Bosons at fillings 1/2, 3/2 and 20 of the lowest Landau level, above a metal gate

Spinless bosons on the infinite plane are confined to the lowest Landau level, with ν particles per flux quantum. Lengths are in magnetic lengths. A metal plane at distance 8 gives each charge an opposite image. The pair potential is v(r) = 1/r − 1/√(r² + 256), with transform v̂(k) = 2π(1 − exp(−16k))/k. We bound ε, the least interaction energy per particle less the uniform mean field, in this projected model.

Bounds are rounded outwards: lower ones and their terms down, and upper ones (the trial states' energies) up. Gaps and percentages come from the printed numbers.

The guiding centres Rⱼ have a structure factor s = ⟨|Σⱼ exp(ik·Rⱼ)|²⟩/N ≥ 0, averaged over angles and without the mean density's peak. Write x = k² and [f] = ∫s f exp(−x/2) dx. A particle has on average aₘ = 2ν − 2(−1)ᵐ + [Lₘ] ≥ 0 partners of relative angular momentum m, with Laguerre's Lₘ(x). The statistics make aₘ = 0 for odd m. With U = v̂/(4π), ε = ε₀ + [U]/2, where ε₀ = −½∫U exp(−x/2) dx = −0.5956, rounded down. Since s ≥ 0, any W ≤ U has [W] ≤ [U]. A certificate is a W whose moment the constraints bound from below. Interval arithmetic proves each inequality for all x > 0.

ν = 1/2.
W = 0.344L₀ + 0.032L₁ = 0.376 − 0.032x ≤ U

x | 0.5 | 1 | 2 | 4 | 7 | 10 | 15
U | 0.7071 | 0.5000 | 0.3536 | 0.2500 | 0.1890 | 0.1581 | 0.1291
W | 0.3600 | 0.3440 | 0.3120 | 0.2480 | 0.1520 | 0.0560 | −0.1040

So [W] = 0.624 − 0.752ν + 0.344a₀, and ε ≥ −0.5956 + 0.1240 = −0.4716.

ν = 3/2.
W = −0.034L₁ + 0.006L₃ = −0.028 + 0.016x + 0.018x²/2 − 0.006x³/6 ≤ U

x | 0.5 | 1 | 2 | 4 | 7.4 | 10 | 15
U | 0.7071 | 0.5000 | 0.3536 | 0.2500 | 0.1838 | 0.1581 | 0.1291
W | −0.0179 | −0.0040 | 0.0320 | 0.1160 | 0.1780 | 0.0320 | −1.138

So [W] = 0.056 + 0.056ν, and ε ≥ −0.5956 + 0.0700 = −0.5256.

ν = 20. Use the same certificate.

So [W] = 0.056 + 0.056ν, and ε ≥ −0.5956 + 0.5880 = −0.0076.

From above, a condensate with one vortex in each cell of area 2π has ε = νΣU(G²) exp(−G²/2), over nonzero reciprocal vectors. The triangular lattice's first shells, of six each, have G² = 4π/√3 times 1, 3 and 4, where U = 0.1856, 0.1072 and 0.09281. The table sums all shells, unrounded.

State | ν = 1/2 | ν = 3/2 | ν = 20
triangular vortex lattice | 0.015 | 0.045 | 0.593
square vortex lattice | 0.018 | 0.054 | 0.711

Optimized lower bounds follow, first from the pair constraints up to a given m, and last with one group of them left out.

Constraints | ν = 1/2 | ν = 3/2 | ν = 20 | Time
s ≥ 0 alone | −0.596 | −0.596 | −0.596 | –
m ≤ 1 | −0.471 | −0.596 | −0.596 | 0.02 s
m ≤ 3 | −0.471 | −0.524 | 0.011 | 0.02 s
m ≤ 5 | −0.468 | −0.514 | 0.031 | 0.03 s
m ≤ 7 | −0.467 | −0.514 | 0.031 | 0.04 s
m ≤ 11 | −0.467 | −0.512 | 0.034 | 0.05 s
m ≤ 15 | −0.467 | −0.512 | 0.035 | 0.06 s
m ≤ 19 | −0.467 | −0.511 | 0.035 | 0.07 s
m ≤ 19 without the statistics' zeros | −0.470 | −0.596 | −0.596 | –
m ≤ 19 without aₘ ≥ 0 | −0.552 | −0.522 | 0.026 | –

With gaps relative to |ε₀|:
At ν = 1/2, −0.467 ≤ ε ≤ 0.015 (81%).
At ν = 3/2, −0.511 ≤ ε ≤ 0.045 (93%).
At ν = 20, 0.035 ≤ ε ≤ 0.593 (94%).

The first amplitudes at the relaxations' optima are uncertified, and 0 means under 0.0005.

m | 0 | 2 | 4 | 6
pseudopotential Vₘ | 0.824 | 0.271 | 0.182 | 0.141
ν = 1/2: aₘ with pair constraints | 0 | 1.58 | 5.18 | 0
in the best trial state | 1.16 | 3.07 | 0 | 4.29
ν = 3/2: aₘ with pair constraints | 1.87 | 10.47 | 0 | 8.32
in the best trial state | 3.48 | 9.20 | 0 | 12.86
ν = 20: aₘ with pair constraints | 44.77 | 123.97 | 0 | 165.88
in the best trial state | 46.38 | 122.63 | 0 | 171.42